Order of two Bloch levels at M in a tetragonal lattice with space group P4₂/mbc

A particle in the infinite continuum has H = −∇² + V, with

V = 0.4 C₁ + 0.2 C₂ + 0.2 C₃
C₁ = cos x cos y
C₂ = cos 2x cos z − cos 2y cos z
C₃ = sin 2x sin y − sin x sin 2y

The coordinates are the phases bᵢ·r of the cell's reciprocal basis, so ∇² = ∂x² + ∂y² + 0.25∂z², with energies in units of ħ²b₁²/2m. Reciprocal vectors G = (h, j, l) have integer entries, and |G|² = h² + j² + 0.25l².

At Bloch vector k = (1/2, 1/2, 0), sector A is even under (x, y, z) → (x, y, −z), and odd under (−y + π, −x + π, z + π) and (y + π, x + π, z + π). Sector B is odd under (x, y, −z), (−y + π, −x + π, z + π) and (y + π, x + π, z + π). Bound their lowest levels, E_A and E_B, and Δ = E_B − E_A.

Bounds are rounded outwards (lower ones down, upper ones up). Percentages and bounds on Δ come from the printed numbers.

Term by term V ≥ −(0.4×1 + 0.2×2 + 0.2×2) = −1.2, and subdividing the cell proves V ≥ v = −0.617.

Sector A has symmetrized waves of kinetic energy 0.5, 0.75, 1.5, …, of which 14 are needed.

function | kinetic energy t | mean square
f₁ = cos(x/2 + y/2) | 0.5 | 1/2
f₂ = cos(3x/2 + y/2) − cos(x/2 + 3y/2) | 2.5 | 1
f₃ = cos(3x/2 − y/2) + cos(x/2 − 3y/2) | 2.5 | 1
f₄ = cos(3x/2 − y/2) cos z − cos(x/2 − 3y/2) cos z | 2.75 | 1/2
f₅ = cos(3x/2 + 3y/2) | 4.5 | 1/2
f₆ = cos(5x/2 + y/2) + cos(x/2 + 5y/2) | 6.5 | 1
f₇ = cos(5x/2 − y/2) − cos(x/2 − 5y/2) | 6.5 | 1
f₈ = cos(5x/2 + y/2) cos z − cos(x/2 + 5y/2) cos z | 6.75 | 1/2
f₉ = cos(5x/2 + 3y/2) − cos(3x/2 + 5y/2) | 8.5 | 1
f₁₀ = cos(5x/2 − 3y/2) + cos(3x/2 − 5y/2) | 8.5 | 1
f₁₁ = cos(5x/2 − 3y/2) cos z − cos(3x/2 − 5y/2) cos z | 8.75 | 1/2
f₁₂ = cos(7x/2 + y/2) − cos(x/2 + 7y/2) | 12.5 | 1
f₁₃ = cos(7x/2 − y/2) cos z − cos(x/2 − 7y/2) cos z | 12.75 | 1/2
f₁₄ = cos(7x/2 − 3y/2) − cos(3x/2 − 7y/2) | 14.5 | 1

C₁f₁ = (1/4) f₁ + (1/4) f₃ + (1/4) f₅
C₂f₁ = (1/2) f₄ + (1/2) f₈
C₃f₁ = −(1/4) f₂ + (1/4) f₇ − (1/4) f₉
Vf₁ = 0.1 f₁ − 0.05 f₂ + 0.1 f₃ + 0.1 f₄ + 0.1 f₅ + 0.05 f₇ + 0.1 f₈ − 0.05 f₉
C₁f₃ = (1/2) f₁ + (1/4) f₃ + (1/4) f₆ + (1/4) f₁₀
C₂f₃ = (1/2) f₁₁ + (1/2) f₁₃
C₃f₃ = (1/2) f₂ − (1/4) f₇ + (1/4) f₉ − (1/4) f₁₂ + (1/4) f₁₄
Vf₃ = 0.2 f₁ + 0.1 f₂ + 0.1 f₃ + 0.1 f₆ − 0.05 f₇ + 0.05 f₉ + 0.1 f₁₀ + 0.1 f₁₁ − 0.05 f₁₂ + 0.1 f₁₃ + 0.05 f₁₄

So f₁ has energy θ = 0.5 + 0.1 = 0.6, and squared couplings (after normalization) w₂ = 0.05²×2 = 0.005, w₃ = 0.1²×2 = 0.02, w₄ = 0.1² = 0.01, w₅ = 0.1² = 0.01, w₇ = 0.05²×2 = 0.005, w₈ = 0.1² = 0.01 and w₉ = 0.05²×2 = 0.005. Orthogonal to f₁ and f₃, H ≥ t + v ≥ 0.75 − 0.617 = 0.133. So E = 0.132 is a lower bound if the Schur complement of H − E on f₁ and f₃ is nonnegative. Each other function lowers that by at most the product of its couplings over t + v − E, which leaves 1/2 × [[a, b], [b, c]], with
a = 0.468 − 0.005/1.751 − 0.01/2.001 − 0.01/3.751 − 0.005/5.751 − 0.01/6.001 − 0.005/7.751 ≥ 0.4543
c = 4.936 − 0.02/1.751 − 0.025/5.751 − 0.025/7.751 − 0.01/8.001 − 0.005/11.751 − 0.01/12.001 − 0.005/13.751 ≥ 4.9141
|b| = |0.2 + 0.01/1.751 + 0.005/5.751 + 0.005/7.751| ≤ 0.2073
As a > 0 and ac ≥ b², E_A ≥ 0.132. From above, f₁ + u f₃ has energy (0.6 + 0.4 u + 5.2 u²)/(1 + 2 u²), and u = −0.05 gives E_A ≤ 0.591.

Sector B starts at t = 0.75, 1.5, 2.75, …, of which 14 are needed.

function | t | mean square
g₁ = cos(x/2 − y/2) sin z | 0.75 | 1/4
g₂ = cos(3x/2 + y/2) sin z + cos(x/2 + 3y/2) sin z | 2.75 | 1/2
g₃ = cos(3x/2 − y/2) sin z − cos(x/2 − 3y/2) sin z | 2.75 | 1/2
g₄ = cos(3x/2 + y/2) sin 2z − cos(x/2 + 3y/2) sin 2z | 3.5 | 1/2
g₅ = cos(3x/2 − 3y/2) sin z | 4.75 | 1/4
g₆ = cos(5x/2 + y/2) sin z − cos(x/2 + 5y/2) sin z | 6.75 | 1/2
g₇ = cos(5x/2 − y/2) sin z + cos(x/2 − 5y/2) sin z | 6.75 | 1/2
g₈ = cos(5x/2 − y/2) sin 2z − cos(x/2 − 5y/2) sin 2z | 7.5 | 1/2
g₉ = cos(5x/2 + 3y/2) sin z + cos(3x/2 + 5y/2) sin z | 8.75 | 1/2
g₁₀ = cos(5x/2 − 3y/2) sin z − cos(3x/2 − 5y/2) sin z | 8.75 | 1/2
g₁₁ = cos(5x/2 + 3y/2) sin 2z − cos(3x/2 + 5y/2) sin 2z | 9.5 | 1/2
g₁₂ = cos(7x/2 − y/2) sin z − cos(x/2 − 7y/2) sin z | 12.75 | 1/2
g₁₃ = cos(7x/2 + y/2) sin 2z − cos(x/2 + 7y/2) sin 2z | 13.5 | 1/2
g₁₄ = cos(7x/2 + 3y/2) sin z − cos(3x/2 + 7y/2) sin z | 14.75 | 1/2

C₁g₁ = (1/4) g₁ + (1/4) g₂ + (1/4) g₅
C₂g₁ = (1/4) g₄ + (1/4) g₈
C₃g₁ = (1/4) g₃ − (1/4) g₆ + (1/4) g₁₀
Vg₁ = 0.1 g₁ + 0.1 g₂ + 0.05 g₃ + 0.05 g₄ + 0.1 g₅ − 0.05 g₆ + 0.05 g₈ + 0.05 g₁₀
C₁g₂ = (1/2) g₁ + (1/4) g₂ + (1/4) g₇ + (1/4) g₉
C₂g₂ = (1/4) g₁₁ + (1/4) g₁₃
C₃g₂ = −(1/2) g₃ + (1/4) g₆ − (1/4) g₁₀ + (1/4) g₁₂ − (1/4) g₁₄
Vg₂ = 0.2 g₁ + 0.1 g₂ − 0.1 g₃ + 0.05 g₆ + 0.1 g₇ + 0.1 g₉ − 0.05 g₁₀ + 0.05 g₁₁ + 0.05 g₁₂ + 0.05 g₁₃ − 0.05 g₁₄

Here θ = 0.75 + 0.1 = 0.85, and w₂ = 0.1²×2 = 0.02, w₃ = 0.05²×2 = 0.005, w₄ = 0.05²×2 = 0.005, w₅ = 0.1² = 0.01, w₆ = 0.05²×2 = 0.005, w₈ = 0.05²×2 = 0.005 and w₁₀ = 0.05²×2 = 0.005. Keeping g₁ and g₂, with E = 0.8273 below 1.5 − 0.617:
a = 0.0227 − 0.005/1.3057 − 0.005/2.0557 − 0.01/3.3057 − 0.005/5.3057 − 0.005/6.0557 − 0.005/7.3057 ≥ 0.01096
c = 4.0454 − 0.02/1.3057 − 0.025/5.3057 − 0.025/7.3057 − 0.005/8.0557 − 0.005/11.3057 − 0.005/12.0557 − 0.005/13.3057 ≥ 4.02009
|b| = |0.2 + 0.01/1.3057 + 0.005/5.3057 + 0.005/7.3057| ≤ 0.20929
As a > 0 and ac ≥ b², E_B ≥ 0.8273. From above, g₁ + u g₂ has energy (0.85 + 0.4 u + 5.7 u²)/(1 + 2 u²), and u = −0.05 gives E_B ≤ 0.8401.

So far 0.2363 ≤ Δ ≤ 0.7081, which already puts A lower. Now let P project on a sector's n functions of least kinetic energy, listed above or not. Ritz's upper bound ignores the rest. Schur's lower bound keeps the couplings to them, but lowers V to −0.617 among them. Aronszajn's lowers W = V + 0.617 ≥ 0 to WP(PWP)⁻¹PW, and also bounds the second level, which Temple's inequality needs.

sector | n | Ritz (upper) | Schur | Aronszajn | Temple | (upper − best lower)/splitting | time
A | 1 | 0.60 | 0.13 | 0.13 | no bound | 185% | 4 ms
A | 3 | 0.600 | 0.568 | 0.569 | 0.295 | 12% | 5 ms
A | 8 | 0.5819 | 0.5751 | 0.5752 | 0.4506 | 2.6% | 7 ms
A | 20 | 0.5780 | 0.5756 | 0.5757 | 0.5200 | 0.91% | 9 ms
A | 45 | 0.575900 | 0.575884 | 0.575885 | 0.575136 | 0.0059% | 12 ms
A | 102 | 0.57588589 | 0.57588554 | 0.57588554 | 0.57585783 | 0.00014% | 30 ms
B | 1 | 0.850 | 0.823 | 0.823 | −0.817 | 11% | 5 ms
B | 5 | 0.8368 | 0.8286 | 0.8287 | 0.7942 | 3.2% | 4 ms
B | 11 | 0.8322 | 0.8294 | 0.8294 | 0.8102 | 1.1% | 6 ms
B | 27 | 0.829717 | 0.829701 | 0.829702 | 0.829501 | 0.0059% | 7 ms
B | 62 | 0.82970341 | 0.82970264 | 0.82970264 | 0.82968459 | 0.00030% | 16 ms

Hence 0.25381675 ≤ Δ ≤ 0.25381787, and A is lower. Among all the levels at this k (uncertified), E_A is shared by bands 3 and 4 and E_B is shared by bands 11 and 12.

First-order perturbation theory gives Δ = 0.25. Second order gives 0.6 − 0.025/2 − 0.01/2.25 − 0.01/4 − 0.005/6 − 0.01/6.25 − 0.005/8 ≈ 0.577497 for A, which is provably too high, by about 0.63% of |Δ|. For B it gives 0.85 − 0.025/2 − 0.005/2.75 − 0.01/4 − 0.005/6 − 0.005/6.75 − 0.005/8 ≈ 0.830983, which is provably too high, by about 0.50% of |Δ|.

Against E_B ≈ 0.829703, at n = 11 the Ritz value, 0.832150, is 0.002447 too high and the Schur bound, 0.829459, is 0.000244 too low. The omitted part of the state has mean kinetic energy 7.4 and mean potential −0.03 (uncertified), where the bound assumes −0.617. Giving every omitted function the least of their kinetic energies, 5.5, makes the Schur bound 0.828143, which multiplies its error by 6.4. Using the floor −1.2 instead makes the Schur bound 0.829165, which multiplies its error by 2.2.